Temple and Lehmann bounds for a linear potential with an exponential centre in the s wave

In the continuum in three dimensions, H = −∇² + V(r) (ħ = 1, mass ½), with V(r) = r + 8e^(−r). Bound the lowest level E with ℓ = 0, using N-term polynomials in r times r e^(−0.6r) or in r² times r e^(−0.1r²) as reduced radial functions. Errors are relative to the kinetic energy.

Bounds are rounded outwards (lower ones down, upper ones up), and Temple's parameter ρ is rounded down. Errors and the gap come from the printed numbers.

Temple's bound, E ≥ ⟨H⟩ − σ²/(ρ − ⟨H⟩) with σ² = ⟨H²⟩ − ⟨H⟩², follows from (H − E)(H − ρ) ≥ 0. It needs a ρ above ⟨H⟩ and no higher than the rest of this sector's spectrum. Interval arithmetic shows V ≥ 18.046 − 15.648087 sech²(0.086r). That Pöschl–Teller potential, a constant plus α²s(s − 1)/sinh²(αr) − α²b(b + 1) sech²(αr) with α = 0.086, s = 1 and b = 45.5, adds −α²(b − s − 2n)² to that constant for n nodes. It therefore has its second level at 18.046 − (0.086·42.5)² ≈ 4.6870, so take ρ = 4.68. For reference, node counting gives 3.789007 < E < 3.789008, with a kinetic energy near 0.375. The tables give the N-term Ritz upper bound, that state's variance and Temple bound, and Lehmann's lower bound. Brackets give errors from the middle of the node count's interval.

For u = r e^(−0.6r), Hu/u = 1.2/r − 0.36 + r + 8e^(−r). ⟨1/r⟩ = 3/5 = 0.6, ⟨r⟩ = 5/2 = 2.5 and ⟨e^(−r)⟩ = 216/1331 ≈ 0.162284, so ⟨H⟩ ≈ 4.158272. The square is 1.44/r² − 0.864/r + 2.5296 − 0.72r + r² + 19.2e^(−r)/r − 5.76e^(−r) + 16r e^(−r) + 64e^(−2r), so ⟨H²⟩ ≈ 1.036800 − 0.518400 + 2.529600 − 1.800000 + 8.333333 + 3.427438 − 0.934756 + 3.540742 + 3.375000 ≈ 18.98976 and σ² ≈ 1.6985. Temple subtracts 1.6985/0.52173 ≈ 3.256.
With u normalized and ru added, the matrices of 1, H and H² are S ≈ [[1, 2.5], [2.5, 8.33333]], H ≈ [[4.15827, 10.4037], [10.4037, 38.9411]] and G ≈ [[18.9898, 45.3269], [45.3269, 199.264]]. From the unrounded entries, Ritz's equation is λ² − 10.35592λ + 25.77146 ≈ 0. Lehmann's bound, the best Temple bound in the span, is the root below ρ of det(G − ρH − λ(H − ρS)), here λ² − 10.6505λ + 11.7126 ≈ 0.
N | Ritz | its σ² | its Temple bound | Lehmann
1 | 4.1583 (98%) | 1.699 | 0.90 (770%) | 0.90 (770%)
2 | 4.1583 (98%) | 1.71 | 0.88 (776%) | 1.24 (680%)
3 | 3.943 (41%) | 0.608 | 3.118 (179%) | 3.276 (137%)
4 | 3.843 (14%) | 0.640 | 3.078 (190%) | 3.486 (81%)
6 | 3.828 (10%) | 0.4814 | 3.262 (141%) | 3.623 (44%)
8 | 3.7948 (1.5%) | 0.0826 | 3.701 (23%) | 3.754 (9.3%)
At N = 8 (50 ms), the Ritz state's innermost 1% of probability carries 45% of σ², and its outermost 1% carries 41%.

For u = r e^(−0.1r²), Hu/u = 0.6 + r − 0.04r² + 8e^(−r). ⟨r⟩ = 2√5/√π ≈ 2.523133, ⟨r²⟩ = 7.5 and ⟨e^(−r)⟩ ≈ 0.1292029, so ⟨H⟩ ≈ 3.856756. The square is 0.36 + 1.2r + 0.952r² − 0.08r³ + 0.0016r⁴ + 9.6e^(−r) + 16r e^(−r) − 0.64r²e^(−r) + 64e^(−2r), so ⟨H²⟩ ≈ 0.36000 + 3.02776 + 7.14000 − 2.01851 + 0.15000 + 1.24035 + 3.41299 − 0.27887 + 2.07723 ≈ 15.11095 and σ² ≈ 0.23638. Temple subtracts 0.23638/0.82324 ≈ 0.2871.
Adding r²u gives S ≈ [[1, 7.5], [7.5, 93.75]], H ≈ [[3.85676, 29.4673], [29.4673, 421.794]] and G ≈ [[15.1109, 117.627], [117.627, 1959.65]]. From the unrounded entries, Ritz's equation is λ² − 9.10282λ + 20.2250 ≈ 0. Lehmann's is λ² − 9.38823λ + 20.7719 ≈ 0.
N | Ritz | its σ² | its Temple bound | Lehmann
1 | 3.857 (18%) | 0.2364 | 3.569 (59%) | 3.569 (59%)
2 | 3.852 (17%) | 0.242 | 3.559 (61%) | 3.570 (58%)
3 | 3.832 (11%) | 0.182 | 3.617 (46%) | 3.654 (36%)
4 | 3.811 (5.9%) | 0.107 | 3.687 (27%) | 3.720 (18%)
6 | 3.7935 (1.2%) | 0.0310 | 3.758 (8.3%) | 3.766 (6.1%)
8 | 3.7901 (0.29%) | 0.0102 | 3.778 (2.9%) | 3.7803 (2.3%)
At N = 8 (1.4 s), the Ritz state's innermost 1% of probability carries 48% of σ², and its outermost 1% carries 21%. The node count's ρ = 5.09 would take Lehmann's bound to 3.78853 (0.13%).

With ρ = 4.68, the tables give at best 3.7803 ≤ E ≤ 3.7901, a gap of 2.6%.